Exactly solvable pieces for the mixed-spin (3/2, 1/2) Heisenberg model on the fluorite net

Spins 3/2 (A sites) and 1/2 (B sites) sit on the infinite fluorite net (eight- and four-coordinated sites). Its 3D cell has three sites (A, B1, B2), and B1(1,0,0) is B1 shifted by (1,0,0) cells. Each cell's eight bonds are equivalent, with J = 1: A–B1, A–B1(1,0,0), A–B1(0,1,0), A–B1(0,0,−1), A–B2, A–B2(0,1,0), A–B2(−1,1,0), A–B2(0,1,1).
H = Σ J Sᵢ·Sⱼ counts each bond once, with ħ = 1. Bound the ground-state energy per site, e.

Decimal bounds are rounded outwards (lower ones down, upper ones up). Gaps and percentages come from the printed numbers.

Let c be the mean of ⟨S·S⟩ over the bonds. There are 8/3 bonds per site, so e = (8/3)c. An operator inequality on a small piece, averaged over its symmetry copies, constrains c in any state. Minimizing e under such constraints gives a lower bound. A piece's sites are numbered as listed, and a sum of spins shares its letter with its quantum number.

Single bonds allow −5/4 ≤ c ≤ 3/4 for spins 1/2 and 3/2, so e ≥ −10/3, with the optimum c = −5/4.

Stars.
(a) On the four-arm star {B1, A, A(−1,0,0), A(0,−1,0), A(0,0,1)}, K = S₂+S₃+S₄+S₅ and T = S₁+K give S₁·K = (1/2)T(T+1) − (1/2)K(K+1) − 3/8, with minimum −7/2 at (K, T) = (6, 11/2) (next −3 at (5, 9/2), then −5/2 at (4, 7/2)). Its four bonds give 4c ≥ −7/2, which the last optimum's −5 violates.
By (a), e = (2/3)(4c) ≥ −7/3, now at c = −7/8.

Complete multipartite pieces.
(b) On the square {B1(1,0,0), B2(0,1,0), A, A(1,0,0)} (opposite corners first), K = S₁+S₂, L = S₃+S₄ and T = K+L give K·L = (1/2)T(T+1) − (1/2)L(L+1) − (1/2)K(K+1), with minimum −4 at (K, L, T) = (1, 3, 2) (next −3 at (1, 2, 1)). Its four bonds give 4c ≥ −4, which the last optimum's −7/2 satisfies.
They gain nothing, as c = −7/8 still satisfies the one inequality kept for these pieces.

Trial states give upper bounds.
Put B1 and B2 down and A up in every cell. Then 8 of 8 bonds are antiparallel, so c = −3/4 and e ≤ −2.
On each antiparallel bond, with i up and j down, now apply exp(−2iθ SˣᵢSʸⱼ), and write s = sin θ, u = cos θ. These gates commute, and a partner of spin S shortens a site's mean spin by u^(2S). Summing 2S over a site's partners gives m = 8 (A) and 12 (B1, B2). With g = uᵐ⁻¹, a gated bond's ⟨S·S⟩ is multiplied by gᵢgⱼ + s(gᵢ + gⱼ):
  c = −(3/4)u¹⁸ − (3/4)su⁷ − (3/4)su¹¹
At s = 0.1, c ≈ −0.8285 and e ≤ −2.2093.

Each row keeps the pieces above it, except in the last column. Gaps run from the exact fractions above to the −2.2093 of the gated state, relative to its magnitude.
pieces added | inequalities kept for these pieces (the strongest for each left side) | e ≥ | gap | e ≥ from these and single bonds
single bonds | 2 | −3.3334 | 51% | −3.3334
stars | 1 | −2.3334 | 5.6% | −2.3334
complete multipartite pieces | 1 | −2.3334 | 5.6% | −2.6667
The last column also rests on:
  for complete multipartite pieces, e = (2/3)(4c) ≥ −8/3

So −2.3334 ≤ e ≤ −2.2093.